Free energy of the six-state Potts ferromagnet on the dual bow-tie lattice

The infinite dual bow-tie lattice has sites A, B and C in each cell (x,y). The bonds are A–B, A–B(1,0), A–C(0,−1), B–C, B–C(−1,0) and their translates, where a bare letter means cell 0. Each site has one of the colours a, b, c, d, e, f, and δᵢⱼ is 1 for equal colours and 0 otherwise. The Boltzmann weight has a factor 4^δᵢⱼ for each bond. Z sums these weights on a box of N sites with free boundaries. Bound p = lim (ln Z)/N, which is −βf per site.

Bounds are rounded outwards (lower ones down, upper ones up). Gaps and percentages come from the printed numbers.

Give the states a, b, c, d, e, f independent probabilities (1/49, 1/49, 1/49, 1/49, 1/49, 44/49) on A and C; (1/129, 1/129, 1/129, 1/129, 1/129, 124/129) on B. By Gibbs–Bogoliubov, p is at least any state's entropy plus its mean log weight, here 0.40464 + 1.42140 ln 4, so p ≥ 2.3751.

Order the sites by y, then x, then letter, and write the weight as a product of one factor W per site, which depends on that site and on a few earlier ones, its shield. Summing over the last site turns its W into a number R(shield), and so on backwards, so each site multiplies Z by between min R and max R. Moving a positive factor from some sites in one W to their translates in another leaves p unchanged, and can make R more even. Each site is numbered 0, and its shield 1, 2, … is the first k of its list, but always includes those before the semicolon, with which it interacts.
A: C(0,−1); C(−1,0), A(−1,0), C(1,−1), C(2,−1), C(3,−1), C(−2,0)
B: A, C(−1,0), A(−1,0); C(1,−1), C(2,−1), C(−2,0), C(3,−1)
C: B; A, C(1,−1), C(−1,0), C(2,−1), C(−2,0), C(3,−1)
Shield states are listed up to permuting the colours.

With nothing moved, only the sites that interact with site 0 matter.
A: W = 4^δ₀₁, and R = 4 + 5 = 9 always.
B: W = 4^(δ₀₁ + δ₀₂ + δ₀₃), so R(aaa) = 64 + 5 = 69, R(aab) = R(aba) = R(abb) = 16 + 4 + 4 = 24, R(abc) = 3×4 + 3 = 15.
C: W = 4^δ₀₁, and R = 4 + 5 = 9 always.
Hence 9 × 15 × 9 ≤ e^(3p) ≤ 9 × 69 × 9, and 2.367 ≤ p ≤ 2.877.

At k = 2, move factors from 1,2 of B to 0,2 of A; 2,3 of B to 0,2 of C and 1,2 of C to 0,1 of B.
A: W = 4^δ₀₁ · (7/4)^δ₀₂, so R(aa) = 7 + 5 = 12, R(ab) = 4 + 7/4 + 4 = 39/4.
B: W = 4^(δ₀₁ + δ₀₂ + δ₀₃) · (4/7)^δ₁₂ · (3/5)^δ₂₃ · (6/5)^δ₀₁, so R(aaa) = 4608/175 + 5×12/35 = 4908/175, R(aab) = 384/35 + 16/7 + 4×4/7 = 544/35, R(aba) = 96/5 + 4 + 4 = 136/5, R(abb) = 72/25 + 48/5 + 4×3/5 = 372/25, R(abc) = 24/5 + 2×4 + 3 = 79/5.
C: W = 4^δ₀₁ · (5/3)^δ₀₂ · (5/6)^δ₁₂, so R(aa) = 50/9 + 5×5/6 = 175/18, R(ab) = 4 + 5/3 + 4 = 29/3.
Hence 39/4 × 372/25 × 29/3 ≤ e^(3p) ≤ 12 × 4908/175 × 175/18, and 2.415 ≤ p ≤ 2.698.

At k = 3, move factors from 1,2 of A to 3,0 of C; 2,3 of A to 0,2 of C; 1,2 of B to 0,2 of A; 1,3 of B to 0,3 of A; 2,3 of B to 0,2 of C and 1,2 of C to 0,1 of B.
A: W = 4^δ₀₁ · (4/5)^δ₁₂ · (10/11)^δ₂₃ · (9/5)^(δ₀₂ + δ₀₃), so R(aaa) = 2592/275 + 5×8/11 = 3592/275, R(aab) = 144/25 + 36/25 + 4×4/5 = 52/5, R(aba) = 36/5 + 9/5 + 4 = 13, R(abb) = 40/11 + 162/55 + 4×10/11 = 562/55, R(abc) = 4 + 2×9/5 + 3 = 53/5.
B: W = 4^(δ₀₁ + δ₀₂ + δ₀₃) · (5/9)^(δ₁₂ + δ₁₃) · (5/8)^δ₂₃ · (11/9)^δ₀₁, so R(aaa) = 15.089 + 5×0.193 ≈ 16.05, R(aab) = R(aba) = 10.864 + 2.222 + 4×0.556 = 15.31, R(abb) = 3.056 + 10.000 + 4×0.625 ≈ 15.56, R(abc) = 4.89 + 2×4.00 + 3 = 15.89.
C: W = 4^δ₀₁ · (5/4)^δ₀₃ · (11/10)^δ₀₂ · (8/5)^δ₀₂ · (9/11)^δ₁₂, so R(aaa) = 7.200 + 5×0.818 = 11.29, R(aab) = 5.76 + 1.02 + 4×0.82 = 10.06, R(aba) = 5.00 + 1.76 + 4 = 10.76, R(abb) = 4.00 + 2.20 + 4 = 10.20, R(abc) = 4.00 + 1.76 + 1.25 + 3 = 10.01.
Hence, rounding outwards, 562/55 × 15.30 × 10.01 ≤ e^(3p) ≤ 3592/275 × 16.06 × 11.30, and 2.451 ≤ p ≤ 2.591.

Next, arbitrary moved factors are optimized for each side separately, the lower one by a local search. The upper bound is then the Markov entropy decomposition, which replaces the entropy per site by that of a site given its shield. Gaps are relative to Δ = p − 2.1768, the gain over uniformly random states, which is 0.317 at the midpoint of the best bounds.
k | shield states | p ≥ | p ≤ | gap/Δ | time
1 | 7 | 2.398 | 2.877 | 151% | 0.2 s
2 | 9 | 2.428 | 2.691 | 83% | 0.3 s
3 | 15 | 2.467 | 2.571 | 33% | 0.3 s
4 | 45 | 2.483 | 2.519 | 11% | 0.5 s
5 | 156 | 2.488 | 2.505 | 5.4% | 1 s
6 | 609 | 2.489 | 2.502 | 4.1% | 8 s
7 | 2,628 | 2.4914 | 2.4964 | 1.6% | 13 s

Adding C(1,−1) for A, C(1,−1) for B and C(−1,0) for C at k = 4 divides the gap by 2.9, while adding C(3,−1) for A, C(−2,0) for B and C(−2,0) for C at k = 6 removes 24% of it. The Bethe approximation, 2.4675, lies 7.5% of Δ below the best lower bound. At k = 5, the upper bound is 2.877 with nothing moved, no better with one-site factors, 2.517 with pairs, 2.506 with triples and 2.505 with four-site factors, as with all factors.

The local distribution that attains the k = 7 upper bound has, uncertified, ⟨δᵢⱼ⟩ = 0.531, against 0.853 in the product state. With the weight 4^(δᵢⱼ) changed to w^(δᵢⱼ), the bounds on p are these.
w | product state ≥ | k = 5 ≥ | k = 5 ≤
5/3 | 1.933 | 1.9675277 | 1.9675322
5/2 | 2.046 | 2.16636 | 2.16673
3 | 2.096 | 2.2778 | 2.2796
4 | 2.375 | 2.488 | 2.505
5 | 2.713 | 2.725 | 2.753
6 | 3.003 | 3.0067 | 3.0159
10 | 3.840 | 3.84147 | 3.84193